Two-dimensional He₂³⁺ at a bond length of 0.2 in a trap: a lower bound from the local energy, built term by term

An electron moves in the xz plane around two fixed nuclei on the z axis: A, of charge 2, at z = −0.1, and B, of charge 2, at z = 0.1. Its distances are a from A, b from B and r from the origin. A harmonic trap of frequency 5 is centred on the origin. E is the ground-state energy. In atomic units, without the constant Coulomb energy between A and B,
  H = −∇²/2 + V, with V = −2/a − 2/b + 25r²/2.
A large variational calculation gives E ≈ −20.4458 (computed). The task is to prove a lower bound without a basis set.

Use the elliptic coordinates λ = 5(a + b) and μ = 5(a − b), and let p = λ² − μ², so that λ ≥ 1, −1 ≤ μ ≤ 1 and V = (−1 + λ² + μ²)/8 − 40λ/p. The lowest state is unique and has no nodes, so it is a function of λ and μ that is even in μ. With Δ = ∇²,
  |∇λ|² = 100(λ² − 1)/p, |∇μ|² = 100(1 − μ²)/p, ∇λ·∇μ = 0, Δλ = 100λ/p, Δμ = −100μ/p.

The local energy of φ = exp(−S) is
  W = Hφ/φ = V + ΔS/2 − |∇S|²/2.
For any state ψ of this form, integration by parts gives ⟨ψ|H − W|ψ⟩ = ∫|∇ψ − ψ∇φ/φ|²/2 ≥ 0, so E ≥ inf W (Barta's inequality). Here S must be finite inside the region. It may have cusps, but no kink across a line, which would add a delta function to W. W is concave in the coefficients of S, so optimizing them is a convex problem with one constraint for each configuration, and only a few constraints are active. Adding a multiple of f to S changes W at the rate Δf/2 − ∇S·∇f. It can raise the best bound by at most its coefficient times the sum of these rates, weighted by the active constraints' Lagrange multipliers. Limits are for ε → 0⁺. Where W diverges, the constraint is that its leading coefficient is not negative, and the rates are those of that coefficient. The rates use the printed coefficients. Multipliers and optimized values are only computed. The multipliers add up to 1, apart from those where W diverges, and negligible ones are left out. “Proved” means that W ≥ the bound, with its denominators cleared, was verified rigorously for all configurations by Bernstein subdivision. Proved bounds are rounded down, and the gaps and their percentages come from the bounds and E as printed.

Start with S = αλ, for which
  W = −50α²(λ² − 1)/p + (−1 + λ² + μ²)/8 + 10(5α − 4)λ/p.
With α = 0.8, E ≥ −31.9 is proved, which leaves a gap of 11 to the computed E.
At the optimum, the active constraint is:
  (1) λ = 1.36, μ = 1 (on the axis, 0.036 from B): multiplier 1
Constraint (1) lies on μ = 1, where
  W = −50α² + λ²/8 + 10(5α − 4)λ/(λ² − 1).

Each new term comes from a scan of simple ones, with constants sized from the variational wave function. Every candidate in turn is added, with all the coefficients roughly optimized, and one is picked by how much of the gap it closes, with a penalty for a long Δf. The other candidates shown are sampled afterwards, favouring those that gain, but leaving out any that beat it or nearly tie. Pairs of the candidates shown are tried too, though some may be skipped. A pair is kept only if it looks clearly better than those tried that include the term picked and have no tiny coefficient. The search also tries dropping a term that it added earlier, or changing any constant in it. These tries are reported only when they are adopted.

Round 1. About 40 candidates are tried for a term βf, including these:
  f = 1/λ, Δf = 100(1/λ − 2/λ³)/p.
  f = ln(λ), Δf = 100/(λ²p).
  f = μ²/(5 + λ), Δf = (200(1 − 2μ²)/(5 + λ) − 100λμ²/(5 + λ)² + 200μ²(λ² − 1)/(5 + λ)³)/p.
  f = μ⁴/λ, Δf = 100(12μ²/λ − 2μ⁴/λ³ − 15μ⁴/λ)/p.
  f = ln(λ² + μ²), Δf = 400/(λ² + μ²)².
  f = λ², Δf = 200(2λ² − 1)/p.
With all the coefficients optimized again:
  f | rate at (1) | best β | bound
  1/λ | 40 | 0.0045 | −31.6
  ln(λ) | −27 | −0.0090 | −31.6
  μ²/(5 + λ) | −18 | −0.71 | −21.6
  μ⁴/λ | −130 | −0.060 | −26.2
  ln(λ² + μ²) | −52 | −0.13 | −26.0
  λ² | 100 | 0.0035 | −31.5
Keep μ²/(5 + λ), so that S = αλ + βμ²/(5 + λ).
With β = −0.7 and α = 0.6, E ≥ −21.71 is proved, which leaves a gap of 1.3.
At the optimum, the active constraint is:
  (1) λ = 1.49, μ = 0.75 (0.074 from B): multiplier 1

Round 2. About 40 candidates are tried for a term γf, including these:
  f = λμ⁴, Δf = 300λ(4μ² − 5μ⁴)/p.
  f = ln(20 + λ²), Δf = (200(2λ² − 1)/(20 + λ²) + 400(λ² − λ⁴)/(20 + λ²)²)/p.
  f = λ².
  f = 1/λ², Δf = 200(2/λ² − 3/λ⁴)/p.
  f = ln(λ).
  f = ln(5 + λ), Δf = (100λ/(5 + λ) − 100(λ² − 1)/(5 + λ)²)/p.
  f = μ⁶, Δf = 600(5μ⁴ − 6μ⁶)/p.
With all the coefficients optimized again:
  f | rate at (1) | best γ | bound
  λμ⁴ | 87 | no gain (meaning under about 1% of what is left to gain)
  ln(20 + λ²) | 2.7 | 0.35 | −21.19
  λ² | 74 | 0.012 | −21.01
  1/λ² | 45 | 0.0019 | −21.61
  ln(λ) | −17 | −0.045 | −21.43
  ln(5 + λ) | −0.86 | −1.2 | −21.09
  μ⁶ | 99 | no gain
Keep λ², so that S = αλ + βμ²/(5 + λ) + γλ².
With γ = 0.0124, β = −0.64 and α = 0.57, E ≥ −21.04 is proved, which leaves a gap of 0.59.
At the optimum, the active constraints are:
  (1) λ = 1.8, μ = 1 (on the axis, 0.080 from B): multiplier 0.63
  (2) λ = 1, μ = 0.5 (between A and B, 0.050 from B): W = −25β²/18 + 200α/3 + 575β/54 + 400γ/3 − 5117/96, multiplier 0.29
  (3) λ = 5.7, μ = 1 (on the axis, 0.47 from B): multiplier 0.08
Constraint (2) lies on λ = 1, where
  W = 50β/3 + (9 − 400β²)μ²/72 + 10(5α + 10γ − 4)/(1 − μ²) − 325βμ²/(18(1 − μ²)).

Round 3. Try other constants in the term μ²/(5 + λ), written as μ²/(k + λ):
  k = 1: −22.41
  k = 2: −21.66
  k = 10: −20.79
  k = 30: −20.75
Keep k = 30, so that S = αλ + βμ²/(30 + λ) + γλ².
With γ = 0.011, β = −3.2 and α = 0.584, E ≥ −20.76 is proved, which leaves a gap of 0.31.
At the optimum, the active constraints are:
  (1) λ = 1.36, μ = 0.74 (0.062 from B): multiplier 0.83
  (2) λ = 5, μ = 1 (on the axis, 0.40 from B): multiplier 0.17

Round 4. About 40 candidates are tried for a term δf, including these:
  f = μ⁴, Δf = 400(3μ² − 4μ⁴)/p.
  f = μ⁴/λ.
  f = μ⁶.
  f = λμ², Δf = 100λ(2 − 3μ²)/p.
  f = 1/λ.
  f = μ²/(0.5 + λ), Δf = (200(1 − 2μ²)/(0.5 + λ) − 100λμ²/(0.5 + λ)² + 200μ²(λ² − 1)/(0.5 + λ)³)/p.
  f = ln(2 + λ + μ) + ln(2 + λ − μ), Δf = (100(λ − μ)/(2 + λ + μ) + 100(μ² − λ²)/(2 + λ + μ)² + 100(λ + μ)/(2 + λ − μ) + 100(μ² − λ²)/(2 + λ − μ)²)/p.
With all the coefficients optimized again:
  f | rates at (1), (2) | weighted sum | best δ | bound
  μ⁴ | 77, −8.3 | 62 | 0.0023 | −20.62
  μ⁴/λ | 62, 1.5 | 52 | 0.0035 | −20.58
  μ⁶ | 130, −13 | 110 | 0.0011 | −20.66
  λμ² | 7.2, −80 | −7.6 | −0.0027 | −20.74
  1/λ | 19, 3.2 | 16 | 0.0069 | −20.65
  μ²/(0.5 + λ) | 3.9, 1.8 | 3.5 | 0.025 | −20.67
  ln(2 + λ + μ) + ln(2 + λ − μ) | 0.47, −19 | −2.8 | −0.072 | −20.62
Keep μ⁴/λ, so that S = αλ + βμ²/(30 + λ) + γλ² + δμ⁴/λ.
With δ = 0.0035, γ = 0.0111, β = −3.284 and α = 0.5806, E ≥ −20.584 is proved, which leaves a gap of 0.14.
At the optimum, the active constraints are:
  (1) λ = 1.44, μ = 0.72 (0.072 from B): multiplier 0.44
  (2) λ = 1.26, μ = 0 (in the midplane): multiplier 0.26
  (3) λ = 4.8, μ = 1 (on the axis, 0.38 from B): multiplier 0.17
  (4) λ = 1.32, μ = 1 (on the axis, 0.032 from B): multiplier 0.13
Constraint (2) lies on μ = 0, where
  W = 100γ(λ² − 1)/λ² + 10(5α − 4)/λ + (λ² − 1)/8 + 100γ + 100β/(λ²(30 + λ)) − 50(α + 2γλ)²(λ² − 1)/λ².

Round 5. About 35 candidates are tried for a term ηf, including these:
  f = ln(λ).
  f = 1/λ.
  f = μ⁶.
  f = λμ².
  f = ln(2 + μ) + ln(2 − μ), Δf = 200(7μ² − 4)/((λ² − μ²)(μ² − 4)²).
  f = ln(2 + λ + μ) + ln(2 + λ − μ).
One more from the sample is left out, because its weighted sum of rates is unreliable.
With all the coefficients optimized again:
  f | rates at (1), (2), (3), (4) | weighted sum | best η | bound
  ln(λ) | −14, 2.0, −14, −7.7 | −9.0 | −0.013 | −20.522
  1/λ | 21, 7.7, 3.4, 28 | 15 | 0.0072 | −20.527
  μ⁶ | 103, 0, −13.6, −404 | −9.5 | no gain
  λμ² | 8.1, 79, −80, −150 | −9.0 | −0.0010 | −20.575
  ln(2 + μ) + ln(2 − μ) | −3.85, −15.7, 1.51, 44.9 | 0.32 | 0.0072 | −20.578
  ln(2 + λ + μ) + ln(2 + λ − μ) | −4.9, 1.1, −20, 20 | −2.7 | −0.057 | −20.550
Keep ln(λ), so that S = αλ + βμ²/(30 + λ) + γλ² + δμ⁴/λ + η ln(λ).
With η = −0.013, δ = 0.0024, γ = 0.0096, β = −3.247 and α = 0.59294, E ≥ −20.524 is proved, which leaves a gap of 0.078.
At the optimum, the active constraints are:
  (1) λ = 1.44, μ = 0.74 (0.070 from B): multiplier 0.52
  (2) λ = 3.2, μ = 1 (on the axis, 0.22 from B): multiplier 0.33
  (3) λ = 1, μ = 0.17 (between A and B, 0.083 from B): multiplier 0.15
  (4) λ = 1 + ε, μ = 1 (at B): εW → 25α − 1575β/961 + 50γ − 125δ + 25η − 20, multiplier 0.24

Round 6. Try other constants in the term μ²/(30 + λ), written as μ²/(k + λ):
  k = 5: −20.976
  k = 10: −20.704
  k = 100: −20.507
  k = 200: −20.511
Keep k = 100, so that S = αλ + βμ²/(100 + λ) + γλ² + δμ⁴/λ + η ln(λ).
With η = −0.015, δ = 0.0023, γ = 0.00957, β = −10.61 and α = 0.5963, E ≥ −20.51 is proved, which leaves a gap of 0.064.
At the optimum, the active constraints are:
  (1) λ = 1.52, μ = 0.62 (0.090 from B): multiplier 0.63
  (2) λ = 3.5, μ = 0.8 (0.27 from B): multiplier 0.28
  (3) λ = 1, μ = 0.54 (between A and B, 0.046 from B): multiplier 0.09
  (4) λ = 1 + ε, μ = 1 (at B): εW → 25α − 5075β/10201 + 50γ − 125δ + 25η − 20, multiplier 0.34

Round 7. About 25 candidates are tried for a term ζf, including these:
  f = λμ².
  f = 1/(0.5 + λ + μ) + 1/(0.5 + λ − μ), Δf = (100(μ − λ)/(0.5 + λ + μ)² + 200(λ² − μ²)/(0.5 + λ + μ)³ − 100(λ + μ)/(0.5 + λ − μ)² + 200(λ² − μ²)/(0.5 + λ − μ)³)/p.
  f = μ⁴.
  f = 1/(2 + μ) + 1/(2 − μ), Δf = (100μ/(2 + μ)² + 200(1 − μ²)/(2 + μ)³ − 100μ/(2 − μ)² + 200(1 − μ²)/(2 − μ)³)/p.
  f = ln(1 + λ²μ²), Δf = −200(λ²μ² − 1)/(1 + λ²μ²)².
  f = μ⁶.
With all the coefficients optimized again:
  f | rates at (1), (2), (3), (4) | weighted sum | best ζ | bound
  λμ² | 25, −37, 92, −25 | 5.2 | 0.00036 | −20.506
  1/(0.5 + λ + μ) + 1/(0.5 + λ − μ) | 39, 11, 8.5, −200 | −40 | −0.00089 | −20.486
  μ⁴ | 62, 5.9, 160, −100 | 21 | 0.0019 | −20.477
  1/(2 + μ) + 1/(2 − μ) | 9.4, 0.27, 30, −22 | 1.2 | 0.019 | −20.495
  ln(1 + λ²μ²) | −17, −40, 52, 0 | −17 | −0.00044 | −20.500
  μ⁶ | 64, 13, 120, −150 | 3.8 | no gain
Keep μ⁴, so that S = αλ + βμ²/(100 + λ) + γλ² + δμ⁴/λ + η ln(λ) + ζμ⁴.
With ζ = 0.0019, η = −0.0135, δ = 0.0006, γ = 0.00965, β = −10.581 and α = 0.59424, E ≥ −20.478 is proved, which leaves a gap of 0.032.
At the optimum, the active constraints are:
  (1) λ = 1.46, μ = 0.73 (0.073 from B): multiplier 0.46
  (2) λ = 3.4, μ = 1 (on the axis, 0.24 from B): multiplier 0.29
  (3) λ = 1, μ = 0.26 (between A and B, 0.074 from B): multiplier 0.17
  (4) λ = 1.63, μ = 1 (on the axis, 0.063 from B): multiplier 0.08
  (5) λ = 1 + ε, μ = 1 (at B): εW → 25α − 5075β/10201 + 50γ − 125δ − 100ζ + 25η − 20, multiplier 0.21

Round 8. Try other constants in the term μ²/(100 + λ), written as μ²/(k + λ):
  k = 20: −20.550
  k = 50: −20.496
  k = 300: −20.466
  k = 500: −20.464
Keep k = 500, so that S = αλ + βμ²/(500 + λ) + γλ² + δμ⁴/λ + η ln(λ) + ζμ⁴.
With ζ = 0.00233, η = −0.0145, δ = 0.00013, γ = 0.00958, β = −52.46 and α = 0.59568, E ≥ −20.4647 is proved, which leaves a gap of 0.019.

So far, S = 0.59568λ − 52.46μ²/(500 + λ) + 0.00958λ² + 0.00013μ⁴/λ − 0.0145 ln(λ) + 0.00233μ⁴
gives E ≥ −20.4647. The gap is 0.17% of the first one. Optimized, all the terms give −20.4644, and leaving out one that was added earlier would give:
  without μ²/(500 + λ): −24.4
  without λ²: −20.78
  without μ⁴/λ: −20.467
  without ln(λ): −20.577

The search went further. Those steps are left out, as each gained little or was not proved, but they did lead to a better bound. The best one proved is E ≥ −20.4621, which leaves a gap of 0.016, and comes from
  S = 0.59545λ − 52.48μ²/(500 + λ) + 0.00961λ² + 0.00012μ⁴/λ − 0.0144 ln(λ) + 0.00248μ⁴ − 0.00009μ⁶.